Handy–Bessis bounds for the asymmetric double well 2x⁸ + 0.25x⁷ − 0.1x⁵ − 5x⁴

A particle on the whole line has H = p² + V, with V = 2x⁸ + 0.25x⁷ − 0.1x⁵ − 5x⁴ and ħ = 2m = 1. V has a local minimum of −3.38 at x ≈ −1.08; a local minimum of −2.91 at x ≈ 1.04; a local maximum of 0 at x = 0. Bound the lowest level, E₀.

Bounds, including derived ones, are rounded outwards (lower ones down, upper ones up). Widths come from the printed numbers.

The lowest state has no node, so μₜ = ∫xᵗψ dx are the moments of a positive measure. For a test function h, (H − E)h = R with
  R = −h″ + (2x⁸ + 0.25x⁷ − 0.1x⁵ − 5x⁴ − E)h.
At E = E₀, ∫Rψ dx = 0. Taking h = xᵗ gives
  2μₜ₊₈ + 0.25μₜ₊₇ − 0.1μₜ₊₅ − 5μₜ₊₄ − Eμₜ − t(t − 1)μₜ₋₂ = 0
With μ₀ = 1, in terms of E, μ₁, μ₂, μ₃, μ₄, μ₅, μ₆ and μ₇,
  μ₈ = 0.5E + 2.5μ₄ + 0.05μ₅ − 0.125μ₇
  μ₉ = (−20E + 160Eμ₁ − 100μ₄ + 798μ₅ + 16μ₆ + 5μ₇)/320
  μ₁₀ = (2560 + 20E − 160Eμ₁ + 1280Eμ₂ + 100μ₄ − 798μ₅ + 6384μ₆ + 123μ₇)/2560
  μ₁₁ = (−12800 + 2460E + 307200μ₁ + 800Eμ₁ − 6400Eμ₂ + 51200Eμ₃ + 12300μ₄ + 4246μ₅ − 31920μ₆ + 254745μ₇)/102400

Their Hankel matrix must be positive. For instance,
  μ₆μ₈ − μ₇² = 0.5Eμ₆ + 2.5μ₄μ₆ + 0.05μ₅μ₆ − 0.125μ₆μ₇ − μ₇² ≥ 0
Where that fails, some h has R > 0, which the integral above forbids at E₀. At E = −0.8,
  h = x⁶ − 5x⁴ + 3x² + 10.3
  h″ = 30x⁴ − 60x² + 6
  R = 2x¹⁴ + 0.25x¹³ − 10x¹² − 1.35x¹¹ + x¹⁰ + 1.25x⁹ + 45.6x⁸ + 2.275x⁷ − 14.2x⁶ − 1.03x⁵ − 85.5x⁴ + 62.4x² + 2.24
R is positive, with minimum 0.98 at x ≈ −1.07. As h > 0 too, the local energy E + R/h exceeds E, and E₀ > −0.8 (Barta).
At E = 2,
  h = x⁶ − 20x⁴ + 130x² − 170
  h″ = 30x⁴ − 240x² + 260
  R = 2x¹⁴ + 0.25x¹³ − 40x¹² − 5.1x¹¹ + 255x¹⁰ + 34.5x⁹ − 240x⁸ − 55.5x⁷ − 652x⁶ + 17x⁵ + 860x⁴ − 20x² + 80
R is positive, with minimum 52 at x ≈ 1.28. Here h changes sign at x ≈ ±1.31. Kept only where h < 0, so that hR < 0, the test function is a trial state of energy below E, so E₀ < 2.
The table has the best bounds found as more moments are used, each with an exactly checked h. Diagonalization guides the search for E. The interval's width is relative to the first excitation energy, E₁ − E₀ ≈ 2.25.

moments up to | matrix size | E₀ | width | seconds
x⁸ | 5 | ≥ −3.4 | — | 0.02
x¹⁰ | 6 | ≥ −3.4 | — | 0.02
x¹² | 7 | ≥ −2.9 | — | 0.03
x¹⁴ | 8 | [−0.5, 1.4] | 0.84 | 0.04
x¹⁶ | 9 | [−0.20, 1.0] | 0.53 | 0.06
x²⁰ | 11 | [0.12, 0.40] | 0.12 | 0.09
x²⁴ | 13 | [0.250, 0.303] | 0.024 | 0.1
x²⁸ | 15 | [0.2751, 0.287] | 0.0053 | 0.2
x³² | 17 | [0.2763, 0.27885] | 0.0011 | 0.3
x⁴⁰ | 21 | [0.27833, 0.278422] | 4.1×10⁻⁵ | 0.5

Any positive factor may multiply both the measure and the test function, which changes the recursion. With moments up to x²⁰, and factors scaled to the diagonalized state's size:

factor | E₀ | width
exp(−0.2x²) | [0.07, 0.38] | 0.14
exp(−0.6x²) | [0.08, 0.326] | 0.11
exp(−1.6x²) | [0.237, 0.47] | 0.10
exp(−0.14x⁴) | [0.18, 0.298] | 0.052
exp(−0.4x⁴) | [0.2734, 0.305] | 0.014
exp(−x⁴) | [−122.9, 0.43] | 55

With the factor exp(−0.4x⁴),
  R = −h″ + 3.2x³h′ + (2x⁸ + 0.25x⁷ − 2.56x⁶ − 0.1x⁵ − 5x⁴ + 4.8x² − E)h
  2μₜ₊₈ + 0.25μₜ₊₇ − 2.56μₜ₊₆ − 0.1μₜ₊₅ − 5μₜ₊₄ + 1.6(2t + 3)μₜ₊₂ − Eμₜ − t(t − 1)μₜ₋₂ = 0
At E = −0.5,
  h = x⁴ + 3x² + 13
  h′ = 4x³ + 6x
  h″ = 12x² + 6
  R = 2x¹² + 0.25x¹¹ + 3.44x¹⁰ + 0.65x⁹ + 13.32x⁸ + 2.95x⁷ − 30.68x⁶ − 1.3x⁵ − 30.9x⁴ + 51.9x² + 0.5
R is positive, with minimum 0.50 at x = 0. Also h > 0, so E₀ > −0.5.
At E = 0.36,
  h = x⁶ + 0.1x⁵ − 2.6x⁴ + 0.06x³ + 1.1x² + 0.6x − 7.3
  h′ = 6x⁵ + 0.5x⁴ − 10.4x³ + 0.18x² + 2.2x + 0.6
  h″ = 30x⁴ + 2x³ − 31.2x² + 0.36x + 2.2
  R = 2x¹⁴ + 0.45x¹³ − 7.735x¹² − 0.886x¹¹ + 3.861x¹⁰ + 1.0814x⁹ + 19.728x⁸ − 1.691x⁷ − 32.992x⁶ − 1.442x⁵ + 19.756x⁴ + 2.7784x³ − 4.236x² − 0.576x + 0.428
R is positive, with minimum 0.057 at x ≈ 0.366. Here h changes sign at x ≈ −1.81 and 1.67, so E₀ < 0.36.

moments up to | E₀ with this factor | width | seconds
x⁸ | ≥ −3.5 | — | 0.03
x¹⁰ | [−0.6, 1.4] | 0.89 | 0.03
x¹² | [−0.3, 1.3] | 0.71 | 0.03
x¹⁴ | [−0.3, 0.34] | 0.28 | 0.06
x¹⁶ | [0.19, 0.309] | 0.053 | 0.07
x²⁰ | [0.2734, 0.305] | 0.014 | 0.09
x²⁴ | [0.2768, 0.27884] | 9.1×10⁻⁴ | 0.2
x²⁸ | [0.278367, 0.27867] | 1.3×10⁻⁴ | 0.2
x³² | [0.278383, 0.278409] | 1.2×10⁻⁵ | 0.3
x⁴⁰ | [0.27840197, 0.27840221] | 1.1×10⁻⁷ | 0.5

Perturbation theory about the oscillator 10.24x², whose lowest state is exp(−1.6x²), multiplies that state by 1 + h₁ + h₂ + …, with
  h₁ = (−451500x + 101349759x² − 481600x³ + 14154000x⁴ − 462336x⁵ − 6272000x⁶ − 614400x⁷ − 4300800x⁸)/110100480
Its partial sums, of the terms as rounded, compare with the best bounds on E₀ as follows.

order | energy term | sum | (sum − nearer bound)/(E₁ − E₀)
0 and 1 | ≈ 1.359 | 1.359 | 0.48
2 | ≈ −0.562 | 0.797 | 0.23
3 | ≈ −0.186 | 0.611 | 0.15
4 | ≈ −1.936 | −1.325 | −0.71
5 | ≈ 60.648 | 59.323 | 26

Let E* be the lowest level for V = 2x⁸ + 0.25x⁷ − 0.05x⁵ − 5x⁴. With test functions exp(−0.4x⁴) h,
  R = −h″ + 3.2x³h′ + (2x⁸ + 0.25x⁷ − 2.56x⁶ − 0.05x⁵ − 5x⁴ + 4.8x² − E)h
  2μₜ₊₈ + 0.25μₜ₊₇ − 2.56μₜ₊₆ − 0.05μₜ₊₅ − 5μₜ₊₄ + 1.6(2t + 3)μₜ₊₂ − Eμₜ − t(t − 1)μₜ₋₂ = 0
  μ₈ = 0.5E − 2.4μ₂ + 2.5μ₄ + 0.025μ₅ + 1.28μ₆ − 0.125μ₇
  μ₉ = (−100E + 800Eμ₁ + 480μ₂ − 6400μ₃ − 500μ₄ + 3995μ₅ − 216μ₆ + 2073μ₇)/1600
At E = −1,
  h = x² + 3
  h′ = 2x
  h″ = 2
  R = 2x¹⁰ + 0.25x⁹ + 3.44x⁸ + 0.7x⁷ − 12.68x⁶ − 0.15x⁵ − 3.8x⁴ + 15.4x² + 1
R is positive, with minimum 1.0 at x = 0. Also h > 0, so E* > −1.
At E = 0.38,
  h = x⁶ + 0.1x⁵ − 2.6x⁴ + 0.1x³ + 1.1x² + 0.6x − 7.4
  h′ = 6x⁵ + 0.5x⁴ − 10.4x³ + 0.3x² + 2.2x + 0.6
  h″ = 30x⁴ + 2x³ − 31.2x² + 0.6x + 2.2
  R = 2x¹⁴ + 0.45x¹³ − 7.735x¹² − 0.756x¹¹ + 3.876x¹⁰ + 0.849x⁹ + 19.529x⁸ − 1.861x⁷ − 32.726x⁶ − 1.228x⁵ + 20.308x⁴ + 2.762x³ − 4.738x² − 0.828x + 0.612
R is positive, with minimum 0.083 at x ≈ 0.404. Here h changes sign at x ≈ −1.81 and 1.67, so E* < 0.38.
Moments up to x⁴⁰ put E* in [0.27370514, 0.27370538], and E* − E₀ in [−0.00469707, −0.00469659].